Nine neutrons in the 0i13/2 shell with a Gaussian force: bounds on the lowest I = 3/2 level

Nine neutrons occupy one j = 13/2 orbit, a finite basis of 14 states, as in the simplest model of ¹⁹¹Pb on a ¹⁸²Pb core. In MeV,
H = −2 n₀ − 1.19 n₂ − 0.64 n₄ − 0.39 n₆ − 0.27 n₈ − 0.19 n₁₀ − 0.16 n₁₂,
where n_J counts the pairs of angular momentum J = 0, 2, …, 12. The pair energies come, scaled and rounded, from an attraction ∝ exp(−r²/μ²) that acts only in even partial waves, with μ = 1 in units of the oscillator length. Bound E, the lowest of the three levels with total spin I = 3/2.

Bounds are rounded outwards (lower ones down, upper ones up), and the certificate's collected terms down. Gaps and percentages come from the printed numbers.

⟨H⟩ depends only on the mean n_J ≥ 0, so minimizing it under any conditions that every state obeys bounds E from below. There are 9·8/2 = 36 pairs, so E ≥ 36·(−2) = −72. Written as a sum over pairs, I² fixes X = 6 n₂ + 20 n₄ + 42 n₆ + 72 n₈ + 110 n₁₀ + 156 n₁₂ at I(I + 1) + 9·7·j(j + 1) = 15/4 + 12285/4 = 3075. These sum rules give −35.74, at n₀ = 847/52 and n₁₂ ≈ 19.71.

The square of the rank-k multipole operator (k = 2, …, 13) can't be negative. Recoupled into pairs, it is G_k = 9 + 2 Σ R_k(J) n_J ≥ 0, with R_k(J) = −14{13/2 13/2 J; 13/2 13/2 k} (a 6j symbol). The five holes form pairs too. In a channel of w = 2J + 1 states, reordering the operators counts h_J = n_J + w(1 − 2·9/14) ≥ 0 of them, so n₀ ≥ 2/7, n₂ ≥ 10/7, n₄ ≥ 18/7, n₆ ≥ 26/7, n₈ ≥ 34/7, n₁₀ ≥ 6 and n₁₂ ≥ 50/7. With v particles unpaired (the seniority), the quasi-spin Casimir gives n₀ = (9 − v)(7 − v)/28. The levels divide into 1 with v = 3 and 2 with v = 5, so n₀ ≤ 6/7.

Of these 20 inequalities the minimum violates twelve. Each step imposes the violated one that raises the bound most. Only the closest runners-up are named, and bounds come from the unrounded minima.
1. G₁₃ ≈ 9 − 2 n₀ − 1.3 n₂ − 0.4673 n₄ − 0.0885 n₆ − 0.008 n₈ − 0.0003 n₁₀ − 3×10⁻⁶ n₁₂ is −23.6 there. Imposing G₁₃ ≥ 0 gives E ≥ −16.60, at n₀ ≈ 3.74, n₆ ≈ 17.17 and n₁₂ ≈ 15.09. In its place, G₃ (which was −38) would give −19.89, n₀ ≤ 6/7 would give −23.87 and G₅ (which was −39) would give −24.56.
2. Imposing n₀ ≤ 6/7 gives E ≥ −15.53, at n₀ = 6/7, n₂ ≈ 4.58, n₆ ≈ 15.10 and n₁₂ ≈ 15.47. In its place, G₁₁ (which was −13) would give −15.82, n₂ ≥ 10/7 would give −16.26 and G₅ (which was −10) would give −16.28.
3. Imposing n₁₀ ≥ 6 gives E ≥ −15.28, at n₀ = 6/7, n₂ ≈ 4.76, n₆ ≈ 12.44, n₁₀ = 6 and n₁₂ ≈ 11.95. In its place, G₄ (which was −12) would give −15.30.
4. Imposing n₈ ≥ 34/7 gives E ≥ −15.16, at n₀ = 6/7, n₂ ≈ 4.991, n₆ ≈ 8.550, n₈ = 34/7, n₁₀ = 6 and n₁₂ ≈ 10.745. In its place, G₇ (which was −4.7) would give −15.19.
5. G₅ = 9 − (184756 n₀ + 39083 n₂ − 81415 n₄ − 2886 n₆ + 64614 n₈ − 60159 n₁₀ + 73931 n₁₂)/92378 is −2.65 there. Imposing G₅ ≥ 0 gives E ≥ −15.11, at n₀ = 6/7, n₂ ≈ 4.10, n₄ ≈ 2.91, n₆ ≈ 6.25, n₈ = 34/7, n₁₀ = 6 and n₁₂ ≈ 11.03. In its place, n₄ ≥ 18/7 would give −15.12.
6. G₃ = 9 − (48620 n₀ + 31603 n₂ + 2105 n₄ − 19994 n₆ − 16654 n₈ + 10725 n₁₀ + 17303 n₁₂)/24310 is −0.33 there. Imposing G₃ ≥ 0 gives E ≥ −15.03, at n₀ = 6/7, n₂ ≈ 4.015, n₄ ≈ 2.826, n₆ ≈ 6.462, n₈ = 34/7, n₁₀ = 6 and n₁₂ ≈ 10.982.
Now all 20 hold, and G₁₃ is no longer tight. For a certificate, subtract the conditions with rounded multipliers, collect terms, and give all 36 pairs the lowest coefficient:
H ≥ H − 0.4002 (6/7 − n₀) − 0.004995 h₁₀ − 0.06002 h₈ − 0.1279 G₅ − 0.2438 G₃ − 0.006232 (X − 3075)
≥ 15.7965 − 0.8564 n₀ − 0.8564 n₂ − 0.8563 n₄ − 0.8563 n₆ − 0.8563 n₈ − 0.8563 n₁₀ − 0.8564 n₁₂
≥ 15.7965 − 36·0.8564 ≥ −15.04. The unrounded certificate, which isn't printed, proves the stronger −15.03.
Leaving out one group at a time, the linear program falls to −16.67 without the odd-rank G_k, to −15.55 without seniority and to −15.15 without the hole pairs, and can spare the even-rank G_k.

Trial states in this sector bound E from above. One of greatest G₂, with n_J ≈ 0.30, 2.47, 4.48, 5.07, 6.76, 8.02, 8.90, gives E ≤ −13.15. The best I = 3/2 vector in 101 determinants (40 ms), with n_J ≈ 0.86, 1.82, 3.12, 6.81, 6.94, 7.62, 8.83, gives E ≤ −13.26. (The state of seniority 3 does as well, to two decimals.) The best vector's excess of 1.78 MeV over −15.04 comes from the certificate's terms (multiplier times value in the unrounded state), led by 0.2438·5.36 for G₃ (73%), 0.1279·2.51 for G₅ (18%) and 0.06002·2.09 for h₈ (7%). The other 2% is rounding and smaller terms.

For O of the form a†a†a† (T1) or a†a†a (T2), the three-body terms of O†O + OO† ≥ 0 cancel, which leaves 34 matrix conditions on the n_J, of size ≤ 7. Step 6 violates 16, above all T2 at rank 7/2. That one implies −120 n₀ − 40 n₂ + 115 n₄ + 26 n₆ − 37 n₈ + 108 n₁₀ − 81 n₁₂ ≥ 0, where step 6 has −192, and this cut alone gives −14.85. With all 34, a minimum (uncertified) has n_J ≈ 0.86, 3.35, 3.59, 5.35, 5.82, 6.93, 10.11.
conditions | E ≥ | gap | time
sum rules | −35.74 | 1222% | <1 ms
linear program | −15.03 | 96% | 1 ms
+ T1 | −15.03 | 96% | 20 ms
+ T2 | −14.59 | 72% | 40 ms
Gaps to the upper bound are shares of the 1.84 MeV spread of the pair energies. So −14.59 ≤ E ≤ −13.26 MeV, with the lower bound from the T2 row, whose own certificate isn't printed.

Adding ⟨H⟩ ≤ −13.26 and extremizing each n_J encloses its mean in the true lowest state.
J | linear program | + T1, T2
0 | 0.28 to 0.86 | 0.28 to 0.86
2 | 1.42 to 5.01 | 1.42 to 4.10
4 | 2.57 to 7.82 | 2.57 to 6.23
6 | 3.71 to 9.27 | 3.71 to 8.16
8 | 4.85 to 11.00 | 4.85 to 9.57
10 | 6.00 to 12.20 | 6.00 to 11.42
12 | 7.14 to 11.19 | 7.14 to 10.48